Ground-state bootstrap of coupled anharmonic modes

On the whole of ℝ², with ħ = 1, H = ½(p_x² + p_y²) + V and
  V = 0.5x² + 0.5x⁴ + y² + 0.25y⁴ + x³ + xy − 0.25y³.
Bound the ground energy E₀ on both sides.

Bounds, including derived ones, are rounded outwards (lower ones down, upper ones up). Widths, growth factors and percentages come from the printed numbers, and keep two significant digits.

The partial derivatives of V are
  V_x = 2x³ + 3x² + x + y
  V_y = y³ − 0.75y² + x + 2y
Stationarity, ⟨[H, O]⟩ = 0, gives
  O = xp_x: ⟨p_x²⟩ = 2⟨x⁴⟩ + 3⟨x³⟩ + ⟨x²⟩ + ⟨xy⟩
  O = yp_y: ⟨p_y²⟩ = ⟨y⁴⟩ − 0.75⟨y³⟩ + ⟨xy⟩ + 2⟨y²⟩
  O = p_x: 2⟨x³⟩ + 3⟨x²⟩ + ⟨x⟩ + ⟨y⟩ = 0
  O = p_y: ⟨y³⟩ − 0.75⟨y²⟩ + ⟨x⟩ + 2⟨y⟩ = 0
So E₀ = ⟨ε⟩, with ε = 1.5x⁴ + 0.75y⁴ + 2.5x³ − 0.625y³ + x² + 2xy + 2y².

Every state has ⟨O†O⟩ ≥ 0, and the ground state also has ⟨O†[H, O]⟩ ≥ 0, as O cannot lower its energy. For O = ∂_x + W, with a polynomial W, these are ⟨P⟩ ≥ 0 and ⟨N⟩ ≥ 0, where
  P = xV_x + W² − W_x, N = ½V_xx − 2WV_x + 0.5|∇W|², and likewise in the other variables.

From below:
  O = ∂_x + 0.5 + 0.6x + 0.4y − 0.2x²: P₁ = 2.04x⁴ + 2.76x³ − 0.16x²y + 1.16x² + 1.48xy + 0.16y² + x + 0.4y − 0.35
  O = ∂_y − 0.2 + 0.5x + 1.4y + 0.1x²: P₂ = 0.01x⁴ + y⁴ + 0.1x³ + 0.28x²y − 0.75y³ + 0.21x² + 2.4xy + 3.96y² − 0.2x − 0.56y − 1.36
  ε − 0.5P₁ − 0.5P₂ = 0.475x⁴ + 0.25y⁴ + 1.07x³ − 0.06x²y − 0.25y³ + 0.315x² + 0.06xy − 0.06y² − 0.4x + 0.08y + 0.855
This equals 0.73 + vᵀGv, where the positive pivots of G's Gaussian elimination show that it is a sum of squares:
  v = (y², x², y, x, 1), G = [0.25, 0, −0.125, 0, −0.115; 0, 0.475, −0.03, 0.535, −0.164; −0.125, −0.03, 0.17, 0.03, 0.04; 0, 0.535, 0.03, 0.643, −0.2; −0.115, −0.164, 0.04, −0.2, 0.125], pivots ≈ 0.25, 0.48, 0.11, 0.0019, 0.0069
Hence E₀ ≥ 0.73.

From above:
  O = ∂_x + 2.2x: N₃ = −8.8x⁴ − 13.2x³ − 1.4x² − 4.4xy + 3x + 2.92
  O = ∂_y + 1.8y: N₄ = −3.6y⁴ + 2.7y³ − 3.6xy − 5.7y² − 0.75y + 2.62
  −ε − 0.21N₃ − 0.3N₄ + 0.35V_x − 0.21V_y = 0.348x⁴ + 0.33y⁴ + 0.972x³ − 0.395y³ + 0.344x² + 0.004xy − 0.1325y² − 0.49x + 0.155y − 1.3992
This equals −1.55 + vᵀGv:
  v = (y², x², y, x, 1), G = [0.33, 0, −0.1975, 0, −0.129; 0, 0.348, 0, 0.486, −0.174; −0.1975, 0, 0.1255, 0.002, 0.0775; 0, 0.486, 0.002, 0.692, −0.245; −0.129, −0.174, 0.0775, −0.245, 0.1508], pivots ≈ 0.33, 0.35, 0.0073, 0.013, 0.013
Hence E₀ ≤ 1.55.

Give weight 1 to x and y and weight 2 to each momentum. Both conditions, for all O up to a total weight, and stationarity, for products of two such O, form a semidefinite program in the moments. Its least and greatest ⟨H⟩ bound E₀, and its duals are checked exactly. The width between the bounds is relative to the zero-point energy, E₀ − min V ≈ 1.45.

constraints | free moments | lower | upper | width | seconds
⟨V⟩ with position moments only | 14 | −0.3712 | none | — | 0.01
weight 2, without ⟨O†[H, O]⟩ ≥ 0 | 11 | 0.80 | none | — | 0.02
weight 2 (8 operators) | 17 | 0.80 | 1.47 | 0.46 | 0.03
weight 3 (16 operators) | 35 | 1.0787 | 1.123 | 0.031 | 0.1
weight 4 (30 operators) | 52 | 1.083738 | 1.08465 | 6.3×10⁻⁴ | 0.5
weight 5 (50 operators) | 85 | 1.08376799 | 1.0837697 | 1.2×10⁻⁶ | 2
weight 6 (80 operators) | 115 | 1.08376809 | 1.08376811 | 1.4×10⁻⁸ | 13

Trial states give E₀ ≤ 1.127 (Hartree product) and E₀ ≤ 1.08376810 (44 oscillator states a variable). The bootstrap's upper bound passes the first at weight 3.

With constraints left out at weight 4, each bound's distance from the opposite end of the best interval, [1.08376809, 1.08376810], grows by the factor in brackets:

restriction | lower | upper
no O above weight 2 mixes variables | 1.08346 (×10) | 1.0863 (×2.9)
⟨O†O⟩ only without momenta | 0.96 (×4100) | 1.165 (×92)
⟨O†[H, O]⟩ ≥ 0 only to weight 3, stationarity kept | 1.0802 (×120) | 1.123 (×44)
⟨O†O⟩ only to weight 3 | 1.0812 (×85) | 1.102 (×21)
no O of weight 4 acts on x | 1.0789 (×160) | 1.118 (×39)

The same constraints bound other means. The further columns are uncertified.

mean of | certified at weight 4 | a loose optimum at weight 2, without ⟨O†[H, O]⟩ ≥ 0 | Hartree product state
x | [−0.7032, −0.7004] | −0.58 | −0.72
y | [0.3348, 0.3359] | 0.29 | 0.34
x² | [0.9065, 0.9097] | 1.03 | 0.90
y² | [0.43959, 0.44022] | 0.50 | 0.42
xy | [−0.3254, −0.3238] | −0.38 | −0.25
x⁴ | [1.8105, 1.8163] | 1.98 | 1.76
p_x² | [0.6730, 0.6746] | 0.43 | 0.68

The variance of y is at least 0.326, so the dipole sum rule makes its polarizability at least 4 × 0.326² ≥ 0.425. A Gaussian with variances 0.36 and 0.3, centred at (−0.69, 0.33), gives E₀ ≤ 1.1476, above the best upper bound by 4.4% of the zero-point energy. The harmonic approximation min V + ½Σω, with min V ≈ −0.371 and ω ≈ 1.33, 2.02, gives 1.304, which is provably too high.